Ground-state bootstrap of a Kerr oscillator with two- and three-photon driving

A bosonic mode a has, with no cut-off on the number of quanta,
  H = a†²a² − a†a + (a†² + a²) − 0.5(a†³ + a³) − 0.25(a†³a + a†a³).
Bound its lowest eigenvalue E₀ on both sides.

Bounds, including derived ones, are rounded outwards (lower ones down, upper ones up). Widths and growth factors come from the printed numbers, and keep two significant digits.

Means are taken in a ground state, averaged over complex conjugation, so they are real. The equation of motion is
  [a, H] = −0.75a†²a + 2a†a² − 0.25a³ − 1.5a†² + 2a† − a
For y(m, n) = ⟨a†ᵐaⁿ⟩, stationarity is the recursion
  −0.25(m − 3n) y(m + 2, n) + 2(m − n) y(m + 1, n + 1) − 0.25(3m − n) y(m, n + 2) + 1.5n y(m + 2, n − 1) − 1.5m y(m − 1, n + 2) + 0.25n(3n − 11) y(m + 1, n − 1) + (m − n)(m + n − 2) y(m, n) − 0.25m(3m − 11) y(m − 1, n + 1) + 1.5n(n − 1) y(m + 1, n − 2) − 1.5m(m − 1) y(m − 2, n + 1) + 0.25n(n − 6)(n − 1) y(m, n − 2) − 0.25m(m − 6)(m − 1) y(m − 2, n) + 0.5n(n − 2)(n − 1) y(m, n − 3) − 0.5m(m − 2)(m − 1) y(m − 3, n) = 0
Some of its first cases, as ⟨[O, H]⟩ = 0, are
  O = a: −0.25⟨a³⟩ + 1.25⟨a†a²⟩ − 1.5⟨a²⟩ + ⟨a⟩ = 0
  O = a²: −0.5⟨a⁴⟩ + 4⟨a†a³⟩ − 1.5⟨a†²a²⟩ − 3⟨a†a²⟩ + 2.5⟨a†a⟩ − 3⟨a⟩ + 2 = 0
  O = a†a²: 0.25⟨a†a⁴⟩ + 0.75⟨a†²a³⟩ + 1.5⟨a⁴⟩ − 3⟨a†a³⟩ − 2⟨a³⟩ + 3.5⟨a†a²⟩ − 3⟨a²⟩ + 2⟨a⟩ = 0
  O = a³: −0.75⟨a⁵⟩ + 6⟨a†a⁴⟩ − 2.25⟨a†²a³⟩ − 4.5⟨a†²a²⟩ + 3⟨a³⟩ + 1.5⟨a†a²⟩ − 9⟨a†a⟩ + 4.5⟨a⟩ − 3 = 0
No operator lowers the ground energy, so ⟨O†[H, O]⟩ ≥ 0:
  O = a: ⟨a†a³⟩ − 2⟨a†²a²⟩ + 1.5⟨a³⟩ − 2⟨a²⟩ + ⟨a†a⟩ ≥ 0
  O = a†: −⟨a†a³⟩ + 2⟨a†²a²⟩ − 1.5⟨a³⟩ + 0.5⟨a²⟩ + 3⟨a†a⟩ − 1 ≥ 0
  O = a†a: ⟨a†a³⟩ + 4.5⟨a³⟩ − 4⟨a²⟩ ≥ 0
  O = a²: 2⟨a†²a⁴⟩ − 4⟨a†³a³⟩ + 3⟨a†a⁴⟩ − 2.5⟨a†a³⟩ + 3⟨a³⟩ − 2⟨a²⟩ ≥ 0
  O = a†²: −2⟨a†²a⁴⟩ + 4⟨a†³a³⟩ − 3⟨a†a⁴⟩ − 7.5⟨a†a³⟩ + 24⟨a†²a²⟩ − 9⟨a³⟩ − 2⟨a²⟩ + 24⟨a†a⟩ ≥ 0

For a short certificate, H equals −3.2 + v†Gv, where the positive pivots of G's Gaussian elimination show that it is a sum of squares:
  v = (a², a†a, a, a†, 1), G = [0.697, −0.25, 0.0475, −0.5, 0.984; −0.25, 0.303, −0.1515, 0.104, −0.892; 0.0475, −0.1515, 0.092, 0.016, 0.409; −0.5, 0.104, 0.016, 0.389, −0.513; 0.984, −0.892, 0.409, −0.513, 2.811], pivots ≈ 0.70, 0.21, 0.0040, 0.0020, 0.058
So E₀ ≥ −3.2.

By themselves, squares O†O with O above degree 2 add nothing, since their leading terms can't cancel. They count in the rows that impose both ⟨O†O⟩ ≥ 0 and ⟨O†[H, O]⟩ ≥ 0. The table has the least and greatest ⟨H⟩ that the constraints allow, for all O up to a degree, from exactly checked semidefinite duals. The width between them is relative to 0.289, the best upper bound's gain over the best coherent state, whose energy is about −2.280.

constraints | free moments | lower | upper | width | seconds
squares only | 8 | −3.009 | none | — | 0.02
both, degree 2 | 9 | −3.009 | −0.465 | 8.8 | 0.04
both, degree 3 | 12 | −2.593 | −2.324 | 0.93 | 0.06
both, degree 4 | 15 | −2.5690363 | −2.481 | 0.30 | 0.1
both, degree 5 | 18 | −2.569034164 | −2.5690331 | 3.7×10⁻⁶ | 0.2
both, degree 6 | 21 | −2.569034164 | −2.569034163 | 3.5×10⁻⁹ | 0.6

A trial state with 70 oscillator states gives E₀ ≤ −2.569034163. With constraints left out at degree 5, and a looser tolerance that alone can cost up to 3×10⁻⁹, each bound's distance from the opposite end of the best interval, [−2.569034164, −2.569034163], grows by the factor in brackets:

restriction | lower | upper
O above degree 2 only annihilates | −2.873 (×3.0×10⁸) | −0.657 (×1.8×10⁶)
O above degree 2 has at most one creation operator | −2.56973 (×7.0×10⁵) | −2.412 (×1.5×10⁵)
⟨O†[H, O]⟩ ≥ 0 only to degree 4, stationarity kept | −2.569034166 (×3.0) | −2.552 (×16000)
⟨O†O⟩ only to degree 4 | −2.569034171 (×8.0) | −2.5622 (×6400)

With ⟨H⟩ at most the trial state's energy, the constraints bound other means, beside uncertified values.

mean of | certified at degree 5 | an optimum with squares only
a†a | [1.52396, 1.52397] | 1.96
a†²a² | [2.05729, 2.05730] | 2.75
a† + a | [−0.72091, −0.72090] | −0.89
a†² + a² | [−2.08247, −2.08246] | −1.88

The best coherent state, rounded to a = −0.4 + 1.1i, gives E₀ ≤ −2.261. On the Fock states |0⟩, |1⟩, |3⟩, |4⟩, |6⟩,
  H = [0, 0, −0.5√6, 0, 0; 0, −1, 0.75√6, −√6, 0; −0.5√6, 0.75√6, 3, 0, −√30; 0, −√6, 0, 8, 0; 0, 0, −√30, 0, 24],
and the vector (−0.24, 1, −0.49, 0.23, −0.1) gives E₀ ≤ −2.475. The ratio ⟨a†²a²⟩/⟨a†a⟩² is in [0.8858, 0.8859], so the number distribution is narrower than Poisson's.